Width of the first band of the optical superlattice 2.5 cos 2x + 3 cos 10x

An atom on the infinite line has H = −d²/dx² + V with V = 2.5 cos 2x + 3 cos 10x, of period π, in recoil units. Bound the width of band 1, counting the lowest as 1.

Bounds are rounded outwards (lower ones down, upper ones up). Percentages, and bounds on the width for this V, come from the printed numbers.

V is even, so by Floquet theory gap n lies between the levels aₙ and bₙ that grow out of cos nx and sin nx. Band 1 runs from a₀ to min(a₁, b₁), and bounding all three as below shows that these are a₀ and b₁. Adding the amplitudes gives V ≥ v = −5.5.

a₀ is the lowest level among 1, cos 2x, cos 4x, …, where
V × 1 = 2.5 cos 2x + 3 cos 10x
V cos 2x = 1.25 + 1.25 cos 4x + 1.5 cos 8x + 1.5 cos 12x
V cos 4x = 1.25 cos 2x + 2.75 cos 6x + 1.5 cos 14x
V cos 6x = 2.75 cos 4x + 1.25 cos 8x + 1.5 cos 16x
V cos 8x = 1.5 cos 2x + 1.25 cos 6x + 1.25 cos 10x + 1.5 cos 18x
Twice the mean of f(H − E)g, for f and g up to cos 8x, is the matrix

  [−2E, 2.5, 0, 0, 0]
  [2.5, 4 − E, 1.25, 0, 1.5]
  [0, 1.25, 16 − E, 2.75, 0]
  [0, 0, 2.75, 36 − E, 1.25]
  [0, 1.5, 0, 1.25, 64 − E]

At E = −0.685 its pivots in Gaussian elimination (exact in sign) are 1.37, 0.123, 3.98, 34.8 and −16.1. As one is negative, min–max gives a₀ < −0.685. On the omitted waves H − E ≥ q² + v − E, where q ≥ 10 is the wave number. So the Schur complement is at least the matrix minus Σ uuᵀ/(q² + v − E), with u each wave's column of couplings. For the lower bound take E = −0.73:

omitted | u | denominator
cos 10x | (3, 0, 0, 0, 1.25) | 100 − 5.5 + 0.73 = 95.23
cos 12x | (0, 1.5, 0, 0, 0) | 144 − 5.5 + 0.73 = 139.23
cos 14x | (0, 0, 1.5, 0, 0) | 196 − 5.5 + 0.73 = 191.23
cos 16x | (0, 0, 0, 1.5, 0) | 256 − 5.5 + 0.73 = 251.23
cos 18x | (0, 0, 0, 0, 1.5) | 324 − 5.5 + 0.73 = 319.23

The entries that change are
(1, 1): 1.46 − 9/95.23 ≈ 1.365492
(1, 5): 0 − 3.75/95.23 ≈ −0.039378
(2, 2): 4.73 − 2.25/139.23 ≈ 4.713840
(3, 3): 16.73 − 2.25/191.23 ≈ 16.718234
(4, 4): 36.73 − 2.25/251.23 ≈ 36.721044
(5, 5): 64.73 − 1.5625/95.23 − 2.25/319.23 ≈ 64.706544

The pivots become 1.37, 0.137, 5.29, 35.3 and 5.44. As none is negative, a₀ ≥ −0.73.

b₁ is the lowest level among sin x, sin 3x, sin 5x, …, where
V sin x = −1.25 sin x + 1.25 sin 3x − 1.5 sin 9x + 1.5 sin 11x
V sin 3x = 1.25 sin x + 1.25 sin 5x − 1.5 sin 7x + 1.5 sin 13x
V sin 5x = 1.25 sin 3x − 1.5 sin 5x + 1.25 sin 7x + 1.5 sin 15x
V sin 7x = −1.5 sin 3x + 1.25 sin 5x + 1.25 sin 9x + 1.5 sin 17x
V sin 9x = −1.5 sin x + 1.25 sin 7x + 1.25 sin 11x + 1.5 sin 19x
Up to sin 9x the matrix is

  [−0.25 − E, 1.25, 0, 0, −1.5]
  [1.25, 9 − E, 1.25, −1.5, 0]
  [0, 1.25, 23.5 − E, 1.25, 0]
  [0, −1.5, 1.25, 49 − E, 1.25]
  [−1.5, 0, 0, 1.25, 81 − E]

At E = −0.445 its pivots are 0.195, 1.43, 22.9, 47.6 and −0.890. As one is negative, b₁ < −0.445. For the lower bound take E = −0.466:

omitted | u | denominator
sin 11x | (1.5, 0, 0, 0, 1.25) | 121 − 5.5 + 0.466 = 115.966
sin 13x | (0, 1.5, 0, 0, 0) | 169 − 5.5 + 0.466 = 163.966
sin 15x | (0, 0, 1.5, 0, 0) | 225 − 5.5 + 0.466 = 219.966
sin 17x | (0, 0, 0, 1.5, 0) | 289 − 5.5 + 0.466 = 283.966
sin 19x | (0, 0, 0, 0, 1.5) | 361 − 5.5 + 0.466 = 355.966

The entries that change are
(1, 1): 0.216 − 2.25/115.966 ≈ 0.196598
(1, 5): −1.5 − 1.875/115.966 ≈ −1.516169
(2, 2): 9.466 − 2.25/163.966 ≈ 9.452278
(3, 3): 23.966 − 2.25/219.966 ≈ 23.955771
(4, 4): 49.466 − 2.25/283.966 ≈ 49.458077
(5, 5): 81.466 − 1.5625/115.966 − 2.25/355.966 ≈ 81.446205

The pivots become 0.197, 1.50, 22.9, 47.7 and 2.30. As none is negative, b₁ ≥ −0.466.

So 0.219 ≤ b₁ − a₀ ≤ 0.285. With other numbers of waves in each sector:

waves | a₀ | b₁ | uncertainty/width | time
1 | [−2.7, 0.1] | [−0.68, −0.24] | 1232% | 6 ms
2 | [−0.736, −0.669] | [−0.467, −0.415] | 45% | 2 ms
3 | [−0.730, −0.681] | [−0.467, −0.417] | 38% | 6 ms
4 | [−0.730, −0.681] | [−0.467, −0.417] | 38% | 2 ms
5 | [−0.730, −0.685] | [−0.466, −0.445] | 25% | 4 ms
6 | [−0.7275, −0.7251] | [−0.46434, −0.46405] | 1.0% | 3 ms
7 | [−0.727388, −0.727373] | [−0.4643289, −0.4643250] | 0.0072% | 3 ms
8 | [−0.7273868, −0.7273838] | [−0.4643289, −0.4643256] | 0.0024% | 6 ms
9 | [−0.7273868, −0.7273839] | [−0.4643289, −0.4643258] | 0.0023% | 7 ms
10 | [−0.7273868, −0.7273844] | [−0.46432881, −0.46432799] | 0.0012% | 8 ms
11 | [−0.72738676, −0.72738667] | [−0.46432880, −0.46432879] | 3.8×10⁻⁵% | 5 ms

The width therefore lies in [0.26305787, 0.26305797], about 26% of the free value 1 − 0. Against b₁ ≈ −0.464329, the upper bound from five waves, −0.445295, is 0.019034 too high and the lower one, −0.465188, is 0.000859 too low. Using the smallest denominator throughout would leave it 0.000964 too low. Aronszajn's projection of V − v on the same waves leaves it 0.000618 too low.

A band's Wannier function is centred on x = 0 if its two edges have the same parity, and on π/2 otherwise (Kohn, Zak). Certified with up to 24 waves, and rounded outwards:

band | bottom | top | centre
1 | a₀ ≥ −0.728 | b₁ ≤ −0.464 | π/2
2 | a₁ ≥ 1.976 | b₂ ≤ 3.819 | π/2
3 | a₂ ≥ 4.495 | b₃ ≤ 8.983 | π/2

Changing one amplitude:

amplitude of cos 10x | width of band 1
−3 | [0.263, 0.264]
0 | [0.264, 0.265]
1.5 | [0.263, 0.264]
3 | [0.263, 0.264]
6 | [0.259, 0.260]
9 | [0.254, 0.255]